Sharing out the kinetic energy in H₅⁴⁺ as a square pyramid

Nuclei 1–4 (charge 1) are at height z = 0, 1.75 from the z axis, at azimuths 0°, 90°, 180° and 270°; nucleus 5 (charge 1) is at (0,0,1.5). They are held fixed. An electron in ℝ³, at distances r₁, …, r₅ from them, has H = −½Δ − 1/r₁ − … − 1/r₅ in atomic units. How well do fragments of fewer than 5 nuclei bound its ground energy E from below?

Bounds are rounded outwards (lower ones down, upper ones up). Gaps, and the percentages of them closed, come from the printed bounds.

The point group C₄v makes the sites within {1–4} equivalent. The distances are
site | to 1 | to 2 | to 3 | to 4 | to 5
1 | 0 | 2.47 | 3.5 | 2.47 | 2.30
5 | 2.30 | 2.30 | 2.30 | 2.30 | 0

If H is an average of Hamiltonians with charges on fewer sites, E is at least the average of their ground energies, since H's ground state is a trial state for each of these fragments. If each fragment's weight is shared among its images under C₄v, it's enough to match the total charges 4 on {1–4} and 1 on {5}. Single atoms do best with charge 5 each and the weights 4/5 and 1/5, which gives E ≥ −12.5. For more sites, a search with linear programs picks weights, and charges in steps of 0.5. Pairs are certified in spheroidal coordinates, larger fragments by Birman–Schwinger.

With nearest-neighbour pairs:
−½Δ − 4/r₁ − 1/r₅ (sites 2.30 apart) ≥ −8.435, weight 1
Its images average to H, so E ≥ −8.435.

With all pairs:
−½Δ − 2.5/r₁ − 2.5/r₃ (sites 3.5 apart) ≥ −3.849, weight 3/5
−½Δ − 2.5/r₁ − 2.5/r₅ (sites 2.30 apart) ≥ −4.299, weight 2/5
The charges add up: (3/5)(5) + (2/5)(2.5) = 4 on {1–4}; (2/5)(2.5) = 1 on {5}. So E ≥ −(3/5)(3.849) − (2/5)(4.299) ≥ −4.029.

With triples:
−½Δ − 1.5/r₁ − 1.5/r₂ − 1.5/r₃ (sites 2.47, 3.5, 2.47 apart) ≥ −2.456, weight 1/3
−½Δ − 1.5/r₁ − 1.5/r₃ − 1.5/r₅ (sites 3.5, 2.30, 2.30 apart) ≥ −2.545, weight 1/6
−½Δ − 2/r₁ − 2/r₃ − 1.5/r₅ ≥ −3.327, weight 1/2
The charges add up: (1/3)(4.5) + (1/6)(3) + (1/2)(4) = 4 on {1–4}; (1/6)(1.5) + (1/2)(1.5) = 1 on {5}. So E ≥ −(1/3)(2.456) − (1/6)(2.545) − (1/2)(3.327) ≥ −2.907.

With quadruples:
−½Δ − 1.5/r₁ − 1.5/r₂ − 1.5/r₃ − 1.5/r₄ (sites 2.47, 3.5, 2.47, 2.47, 3.5, 2.47 apart) ≥ −3.067, weight 1/6
−½Δ − 1/r₁ − 1/r₂ − 1/r₃ − 1/r₅ (sites 2.47, 3.5, 2.30, 2.47, 2.30, 2.30 apart) ≥ −1.993, weight 1/2
−½Δ − 1.5/r₁ − 1.5/r₂ − 1.5/r₃ − 1.5/r₅ ≥ −3.339, weight 1/3
The charges add up: (1/6)(6) + (1/2)(3) + (1/3)(4.5) = 4 on {1–4}; (1/2)(1) + (1/3)(1.5) = 1 on {5}. So E ≥ −(1/6)(3.067) − (1/2)(1.993) − (1/3)(3.339) ≥ −2.621.

All 5 nuclei together, with 17 Sturmian shells each, give −2.4509 ≤ E ≤ −2.4493 in 2.0 s. Gaps are measured from −2.4493.
fragments | site sets tried | lower | gap/(−E) | previous gap closed | added time
atoms | 2 | −12.5 | 410% | – | –
nearest-neighbour pairs | 1 | −8.435 | 244% | 40% | 0.1 s
all pairs | 3 | −4.029 | 64% | 74% | 70 ms
triples | 3 | −2.907 | 19% | 71% | 11 s
quadruples | 2 | −2.621 | 7.0% | 62% | 5.0 s

By weight, the chosen pairs are 3.02 apart, against 2.61 over all 10 pairs. Searching again without one pair and its equivalents takes −4.029 to −5.074 for {1,5} and −4.241 for {1,3}. The pair bound lets each fragment choose its own state, with these uncertified moments:
state | ⟨−½Δ⟩ | ⟨1/r⟩ at 1–4 | ⟨1/r⟩ at 5
{1,3}, charges 2.5, 2.5 | 3.07 | 1.38 | –
{1,5}, charges 2.5, 2.5 | 2.84 | 1.43 | 1.43
all 5 | 0.55 | 0.551 | 0.797
On average they pay 2.98 of kinetic energy for 7.01 of attraction, where the real state pays 0.55 for 3.0.

The nuclei repel by at least 3.923, so the −4.029 from all pairs, unlike the atoms' bound, puts this geometry above −0.5, the energy of hydrogen and 4 distant bare nuclei.